A copper complex with 7 nuclei, in a field

An electron spin 1/2 has H = 300 Sᶻ + Σ A S·I (model values, MHz) with 1 × ⁶³Cu (I = 3/2, A = 40), 2 × ¹⁴N (I = 1, A = 24), 2 × ¹H (I = 1/2, A = 15) and 2 × ³⁵Cl (I = 3/2, A = −6). Bound the lowest energy E at M = Sᶻ + Σ Iᶻ = −5, 0 and 6.

Bounds are rounded outwards (lower ones down, upper ones up), and the pieces' minima and the coefficients in Hψ/ψ are rounded down. Gains and percentages come from the printed bounds.

A star of bonds has no sign problem, so by Perron–Frobenius each group's total spin K is maximal in the lowest state, K = (3/2, 2, 1, 3). Give each a piece A S·K + βSᶻ − μm, with m = Sᶻ + Kᶻ. These sum to H − μM if Σβ = 300 + 3μ, and then E ≥ μM + the sum of their minima. Their lower Breit–Rabi levels are −A/4 − μm − ½√(A²(K+½)² + 2Aβm + β²), or AK/2 ± β/2 − μm in the stretched states m = ±(K+½). With μ = 0, β = (152, 96, 52, 0) gives E ≥ −112.059 − 76.229 − 35.335 − 9.000 = −232.623 at every M.

Barta's bound is E ≥ min Hψ/ψ for any ψ > 0, with the off-diagonal elements made negative. View a group as 2K qubits with n up, and take ψ = Π zⁿ. To the diagonal energy, flip-flops add −Σ|A|z(2K − n)/2 with the electron up, and −Σ|A|n/(2z) with it down.

M = −5. The basis state Sᶻ = −1/2, Kᶻ = (3/2, −2, −1, −3) gives E ≤ −(300 + 40×3/2 − 24×2 − 15×1 + 6×3)/2 = −157.5. With μ = −18 the minima are:
  A = 40, β = 147.1, at m = 0: −10 − ½√(80² + 147.1²) ≥ −93.724
  A = 24, β = 124.6, at m = −3/2: −6 − 27 − ½√(60² − 8971.2 + 124.6²) ≥ −83.384
  A = 15, β = 7.7, at m = −1/2: −3.75 − 9 − ½√(22.5² − 115.5 + 7.7²) ≥ −23.358
  A = −6, β = −33.4, at m = −7/2 (stretched): −9 + 16.7 − 63 ≥ −55.300
So E ≥ −93.724 − 83.384 − 23.358 − 55.300 + 90 = −165.766. With z = (3.6, 0.88, 0.42, 0.11), Hψ/ψ is at least:
  electron up, Σn = 2: −169.02 + 92n₁ + 22.56n₂ + 10.65n₃ − 2.67n₄, least at (0, 0, 0, 2): −174.36
  electron down, Σn = 3: −97.5 − 25.556n₁ − 25.637n₂ − 25.358n₃ − 24.273n₄, least at (0, 3, 0, 0): −174.411
So E ≥ −174.411 by Barta. Diagonalizing 29 states certifies [−163.3605, −163.3604], with ⟨Kᶻ⟩ ≈ (1.15, −1.71, −0.97, −3.00).

M = 0. The basis state Sᶻ = −1/2, Kᶻ = (3/2, 2, 0, −3) gives E ≤ −(300 + 40×3/2 + 24×2 + 6×3)/2 = −213. With μ = −7.1 the minima are:
  A = 40, β = 144.1, at m = 1: −10 + 7.1 − ½√(80² + 11528 + 144.1²) ≥ −101.253
  A = 24, β = 91.6, at m = 3/2: −6 + 10.65 − ½√(60² + 6595.2 + 91.6²) ≥ −63.515
  A = 15, β = 62.7, at m = −1/2: −3.75 − 3.55 − ½√(22.5² − 940.5 + 62.7²) ≥ −36.868
  A = −6, β = −19.7, at m = −7/2 (stretched): −9 + 9.85 − 24.85 ≥ −24.000
So E ≥ −101.253 − 63.515 − 36.868 − 24.000 = −225.636. With z = (2.9, 2.9, 2.9, 1), Hψ/ψ is at least:
  electron up, Σn = 7: −277.2 + 78n₁ + 46.8n₂ + 29.25n₃, least at (0, 0, 1, 6): −247.95
  electron down, Σn = 8: −97.5 − 26.897n₁ − 16.138n₂ − 10.087n₃, least at (3, 4, 1, 0): −252.83
So E ≥ −252.83 by Barta. Diagonalizing 110 states certifies [−217.8382, −217.8381], with ⟨Kᶻ⟩ ≈ (1.48, 1.95, 0.06, −3.00).

M = 6. The basis state Sᶻ = −1/2, Kᶻ = (3/2, 2, 1, 2) gives E ≤ −(300 + 40×3/2 + 24×2 + 15×1 − 6×2)/2 = −205.5. With μ = 3.6 the minima are:
  A = 40, β = 132, at m = 1: −10 − 3.6 − ½√(80² + 10560 + 132²) ≥ −106.315
  A = 24, β = 82.8, at m = 3/2: −6 − 5.4 − ½√(60² + 5961.6 + 82.8²) ≥ −75.466
  A = 15, β = 45, at m = 1/2: −3.75 − 1.8 − ½√(22.5² + 675 + 45²) ≥ −33.862
  A = −6, β = 51, at m = 3/2: 1.5 − 5.4 − ½√(21² − 918 + 51²) ≥ −26.944
So E ≥ −106.315 − 75.466 − 33.862 − 26.944 + 21.6 = −220.987. With z = (9.451, 16.42, 26.87, 70.68), Hψ/ψ is at least:
  electron up, Σn = 13: −2933.01 + 209.02n₁ + 209.04n₂ + 209.025n₃ + 209.04n₄, least at (3, 4, 2, 4): −215.58
  electron down, Σn = 14: −97.5 − 22.117n₁ − 12.731n₂ − 7.78n₃ + 2.957n₄, least at (3, 4, 2, 5): −215.55
So E ≥ −215.58 by Barta. Diagonalizing 14 states certifies [−210.4892, −210.4891], with ⟨Kᶻ⟩ ≈ (1.49, 2.00, 1.00, 2.00).

Each bound's distance from the upper end of E's enclosure, relative to that end's gain below the basis state. The last two bounds optimize a log ψ that is quadratic in the n's:
M | gain | pieces | Barta | quadratic, lower | quadratic, upper
−5 | 5.8604 | 41% | 189% | −163.411 (0.86%) | −163.3543 (0.10%)
0 | 4.8381 | 161% | 723% | −218.51 (14%) | −217.8365 (0.033%)
6 | 4.9891 | 210% | 102% | −210.4892 (<0.01%) | −210.4891 (<0.01%)